Spin-1 Ising chain, with J₁, J₂, L, W and D

An infinite chain has spins S = 0 or ±1. The energy is the sum over i of w = J₁Sᵢ₋₁Sᵢ + J₂Sᵢ₋₂Sᵢ + LSᵢ₋₂Sᵢ₋₁²Sᵢ + WSᵢ₋₂Sᵢ₋₁Sᵢ + DSᵢ². Bound the least energy per site, E₀, over all sequences, for (J₁, J₂, L, W, D) = (2, 2, −2, 1, 2), (3, 3, −1, 1, 2) and (−1, 1, 2, 1, 1).

A sequence is a walk v → v′ on 9 states, the last two symbols, and w(x) is the cost of appending x. For any function u, u(v′) − u(v) telescopes, so E₀ ≥ min [w + u(v′) − u(v)] over all steps. Any cycle's mean cost is an upper bound, and the best u reaches the minimum mean cycle.

For (2, 2, −2, 1, 2), no step is cheaper than appending − to ++, so E₀ ≥ −2 − 2 + 2 − 1 + 2 = −1. Let fₖ(v) = min [w + fₖ₋₁(v′)], with f₀ = 0, be the least cost of k steps from v.

v | w(+) | w(0) | w(−) | f₁ | f₂ | f₃ | f₄ | f₅
++ | 5 | 0 | −1 | −1 | −2 | −2 | −2 | −2
+0 | 4 | 0 | 0 | 0 | 0 | 0 | 0 | −1
+− | −1 | 0 | 5 | −1 | −1 | −1 | −1 | −1
0+ | 4 | 0 | 0 | 0 | −1 | −1 | −1 | −1
00 | 2 | 0 | 2 | 0 | 0 | 0 | 0 | 0
0− | 0 | 0 | 4 | 0 | 0 | 0 | −1 | −1
−+ | 3 | 0 | 1 | 0 | 0 | 0 | 0 | 0
−0 | 0 | 0 | 4 | 0 | 0 | −1 | −1 | −1
−− | 1 | 0 | 3 | 0 | 0 | 0 | −1 | −1

Cutting the walk into free pieces of k steps gives E₀ ≥ min fₖ/k = −1, −1, −2/3, −1/2, −2/5. Karp's algorithm finds the cycle (+0−0+−), which gives E₀ ≤ −1/6, leaving gaps of 16%, 16%, 9.7%, 6.5%, 4.5%. Gaps are relative to the full range of the energy per site, from the minimum to the maximum mean cycle, 31/6. Take u = min [fₖ + (1/6)k] over k = 0 to 5. Then no excess Δ = w + u(v′) − u(v) + 1/6 is negative:

v | u | Δ(+) | Δ(0) | Δ(−)
++ | −5/3 | 31/6 | 5/3 | 0
+0 | −1/6 | 11/3 | 1/3 | 0
+− | −5/6 | 0 | 1/2 | 17/3
0+ | −2/3 | 19/6 | 2/3 | 0
00 | 0 | 3/2 | 1/6 | 11/6
0− | −1/3 | 1/2 | 0 | 25/6
−+ | 0 | 3/2 | 0 | 1/3
−0 | −1/2 | 0 | 2/3 | 13/3
−− | −1/3 | 3/2 | 0 | 19/6

Δ vanishes along +− → −+ → +0 → 0− → −0 → 0+ → +−, which repeats (+0−0+−), so E₀ = (L + 4D − 2J₁ − J₂ − W)/6 = −1/6. No other cycle ties. A cheapest fault, …(+0−0+−) +− (+0−0+−)…, pays 1/3 on −+ → +−. Now vary J₂ alone. As E₀ is concave, certificates at the crossings and limits (not shown) prove the whole table.

a ground state | E₀ | range
(+−) | J₂ − 2 | J₂ ≤ 13/7
(+0−0+−) | (1 − J₂)/6 | 13/7 ≤ J₂ ≤ 5/2
(+0−0) | (2 − J₂)/2 | 5/2 ≤ J₂ ≤ 6
(++−−) | 4 − J₂ | J₂ ≥ 6

For (3, 3, −1, 1, 2), no step is cheaper than appending − to ++, so E₀ ≥ −3 − 3 + 1 − 1 + 2 = −4.

v | w(+) | w(0) | w(−) | f₁ | f₂ | f₃ | f₄ | f₅ | f₆
++ | 8 | 0 | −4 | −4 | −4 | −5 | −6 | −6 | −7
+0 | 5 | 0 | −1 | −1 | −2 | −2 | −4 | −4 | −5
+− | 0 | 0 | 4 | 0 | −1 | −2 | −2 | −3 | −4
0+ | 5 | 0 | −1 | −1 | −1 | −2 | −3 | −4 | −4
00 | 2 | 0 | 2 | 0 | 0 | 0 | −1 | −1 | −2
0− | −1 | 0 | 5 | −1 | −1 | −3 | −3 | −4 | −5
−+ | 2 | 0 | 2 | 0 | −2 | −2 | −3 | −4 | −4
−0 | −1 | 0 | 5 | −1 | −2 | −2 | −3 | −4 | −5
−− | −2 | 0 | 6 | −2 | −2 | −4 | −4 | −5 | −6

So E₀ ≥ min fₖ/k = −4, −2, −5/3, −3/2, −6/5, −7/6. Karp's algorithm finds the cycle (++−0+0−), which gives E₀ ≤ −5/7, leaving gaps of 38%, 15%, 11%, 9.0%, 5.6%, 5.2%. Gaps are relative to the full range, 61/7. Take u = min [fₖ + (5/7)k] over k = 0 to 6. Then no excess Δ = w + u(v′) − u(v) + 5/7 is negative:

v | u | Δ(+) | Δ(0) | Δ(−)
++ | −23/7 | 61/7 | 20/7 | 0
+0 | −8/7 | 45/7 | 13/7 | 0
+− | 0 | 1/7 | 0 | 20/7
0+ | −3/7 | 20/7 | 0 | 1/7
00 | 0 | 16/7 | 5/7 | 13/7
0− | −6/7 | 0 | 6/7 | 33/7
−+ | −4/7 | 0 | 1/7 | 23/7
−0 | −5/7 | 0 | 10/7 | 39/7
−− | −13/7 | 0 | 13/7 | 47/7

Δ vanishes along 0− → −+ → ++ → +− → −0 → 0+ → +0 → 0−, which repeats (++−0+0−), so E₀ = (5D − J₁ − 4J₂ − 2L − 2W)/7 = −5/7. No other cycle ties. A cheapest fault, …(++−0+0−) +0− (++−0+0−)…, pays 1/7 on −+ → +0. Now vary L alone.

a ground state | E₀ | range
(+−) | 2 + L | L ≤ −14/5
(+0−0+−) | (L − 2)/6 | −14/5 ≤ L ≤ −2
(+0−) | −2/3 | −2 ≤ L ≤ −7/6
(++−0+0−) | (−7 − 2L)/7 | −7/6 ≤ L ≤ 0
(++−−) | −1 − L | L ≥ 0

For (−1, 1, 2, 1, 1), no step is cheaper than appending + to −+, so E₀ ≥ −1 − 1 − 2 − 1 + 1 = −4.

v | w(+) | w(0) | w(−) | f₁ | f₂ | f₃ | f₄
++ | 4 | 0 | −2 | −2 | −4 | −4 | −8
+0 | 2 | 0 | 0 | 0 | 0 | −2 | −4
+− | 4 | 0 | −2 | −2 | −2 | −6 | −8
0+ | 0 | 0 | 2 | 0 | −2 | −4 | −4
00 | 1 | 0 | 1 | 0 | 0 | −1 | −3
0− | 2 | 0 | 0 | 0 | −2 | −4 | −6
−+ | −4 | 0 | 6 | −4 | −6 | −8 | −8
−0 | 0 | 0 | 2 | 0 | 0 | −2 | −4
−− | 0 | 0 | 2 | 0 | −4 | −6 | −8

So E₀ ≥ min fₖ/k = −4, −3, −8/3, −2. Karp's algorithm finds the cycle (++−−), which gives E₀ ≤ −2, leaving gaps of 29%, 14%, 9.5%, 0. Gaps are relative to the full range, 7. Take u = min [fₖ + 2k] over k = 0 to 4. Then no excess Δ = w + u(v′) − u(v) + 2 is negative:

v | u | Δ(+) | Δ(0) | Δ(−)
++ | 0 | 6 | 2 | 0
+0 | 0 | 4 | 2 | 2
+− | 0 | 4 | 2 | 0
0+ | 0 | 2 | 2 | 4
00 | 0 | 3 | 2 | 3
0− | 0 | 2 | 2 | 2
−+ | −2 | 0 | 4 | 10
−0 | 0 | 2 | 2 | 4
−− | 0 | 0 | 2 | 4

Δ vanishes along −− → −+ → ++ → +− → −−, which repeats (++−−), so E₀ = D − J₂ − L = −2. No other cycle ties. A cheapest fault, …(++−−) − (++−−)…, pays 4 on −− → −−. Now vary W alone.

a ground state | E₀ | range
(+−−) | (1 + 3W)/3 | W ≤ −7/3
(++−−) | −2 | −7/3 ≤ W ≤ 7/3
(++−) | (1 − 3W)/3 | W ≥ 7/3